The Neumann gap of a polyomino of 20 squares

· · · A B ·
· C D E · ·
F G H I J K
L M N O P Q
R S · · T ·

With ∂ψ/∂n = 0 on the boundary of these 20 unit squares, the continuum −∇² has λ₁ = 0. Bound λ₂. Where does the comparison with a graph lose?

Bounds are rounded outwards (lower ones down, upper ones up). Widths come from the printed bounds.

Let m be the mean of ψ on a square. Over adjacent pairs, Σ(m − m′)² ≤ ∫|∇ψ|², and the variance within the squares is at most ∫|∇ψ|²/π². Adding the variances between and within them gives 1/λ₂ ≤ 1/a + 1/π², where a is the gap of the squares' graph Laplacian.

Dropping CG, EI, LM, MN, NO, OP, PQ and RS leaves a tree. Join every pair of squares by its path. By Cauchy–Schwarz, 20/a is at most the largest total length of the paths through one link.

link | smaller side | sizes | each side's summed distances to it | total length
HI | IJKOPQT | 7, 13 | 12, 28 | 7×13 + 13×12 + 7×28 = 443
GH | FGLMRS | 6, 14 | 9, 32 | 6×14 + 14×9 + 6×32 = 402
IJ | JKPQT | 5, 15 | 6, 42 | 5×15 + 15×6 + 5×42 = 375
DH | ABCDE | 5, 15 | 7, 35 | 5×15 + 15×7 + 5×35 = 355
DE | ABE | 3, 17 | 3, 51 | 3×17 + 17×3 + 3×51 = 255
FG | FLR | 3, 17 | 3, 49 | 3×17 + 17×3 + 3×49 = 249
AE | AB | 2, 18 | 1, 68 | 2×18 + 18×1 + 2×68 = 190
FL | LR | 2, 18 | 1, 66 | 2×18 + 18×1 + 2×66 = 186
JK | KQ | 2, 18 | 1, 60 | 2×18 + 18×1 + 2×60 = 174
JP | PT | 2, 18 | 1, 60 | 2×18 + 18×1 + 2×60 = 174
GM | MS | 2, 18 | 1, 52 | 2×18 + 18×1 + 2×52 = 158
AB | B | 1, 19 | 0, 86 | 19 + 86 = 105
LR | R | 1, 19 | 0, 84 | 19 + 84 = 103
KQ | Q | 1, 19 | 0, 78 | 19 + 78 = 97
PT | T | 1, 19 | 0, 78 | 19 + 78 = 97
MS | S | 1, 19 | 0, 70 | 19 + 70 = 89
CD | C | 1, 19 | 0, 56 | 19 + 56 = 75
IO | O | 1, 19 | 0, 52 | 19 + 52 = 71
HN | N | 1, 19 | 0, 46 | 19 + 46 = 65

So a ≥ 20/443 and λ₂ ≥ 0.0449. The full Laplacian has the diagonal (2, 1, 2, 3, 3, 2, 4, 4, 4, 3, 2, 3, 4, 3, 3, 4, 2, 2, 2, 1). With 0.209 taken off it, the pivots are 1.79, 0.233, 1.79, 2.23, 0.445, 1.79, 2.39, 1.95, −1.45, 3.48, 1.50, 2.20, 3.19, 2.92, 3.12, 3.16, 0.641, 1.22, 0.249, 0.0013. Only I's is negative, so a > 0.209 and λ₂ ≥ 0.204. From above, try a bilinear ψ with these corner values:

  ·   ·   ·   4   4   4   ·
  ·  −9  −6   2   4   4   ·
−18 −13  −7   1   9  20  24
−19 −17  −9   1  13  21  24
−22 −20 −14   2  16  22  24
−23 −21 −21   ·  22  21   ·

Summed from A to T, ∫|∇ψ|² = (16 + 0 + 168 + 390 + 210 + 120 + 352 + 496 + 640 + 588 + 76 + 78 + 394 + 1074 + 1042 + 322 + 40 + 30 + 186 + 124)/6 = 3173/3, ∫ψ² = (448 + 576 + 2838 + 420 + 672 + 10158 + 4936 + 688 + 1612 + 9222 + 17860 + 13728 + 8296 + 1428 + 2824 + 11824 + 18652 + 16656 + 13080 + 14812)/36 = 75365/18 and ∫ψ = 3/2. Without its mean, ψ gives λ₂ ≤ 0.253. On triangles of diameter h, Crouzeix–Raviart elements with Liu's correction, and conforming linear ones, give these lower and upper bounds:

h | edges | lower | upper | width/upper | time
1 | 133 | 0.219 | 0.254 | 14% | 9 ms
1/2 | 506 | 0.228 | 0.243 | 6.2% | 20 ms
1/4 | 1972 | 0.2328 | 0.2379 | 2.1% | 40 ms
1/8 | 7784 | 0.2343 | 0.2363 | 0.85% | 0.3 s (also bounding λ₃ to λ₆)

Test each step on an accurate normalized trial state, of energy 0.2353 (uncertified). Its Σ(m − m′)² is 0.208, which is 88% of that energy. Its means carry 98.2% of the norm, and their Rayleigh quotient on the graph is 0.212, against a ≈ 0.209. The largest jumps in m are 0.19 at NO, 0.16 at MN, 0.16 at OP and 0.15 at IJ.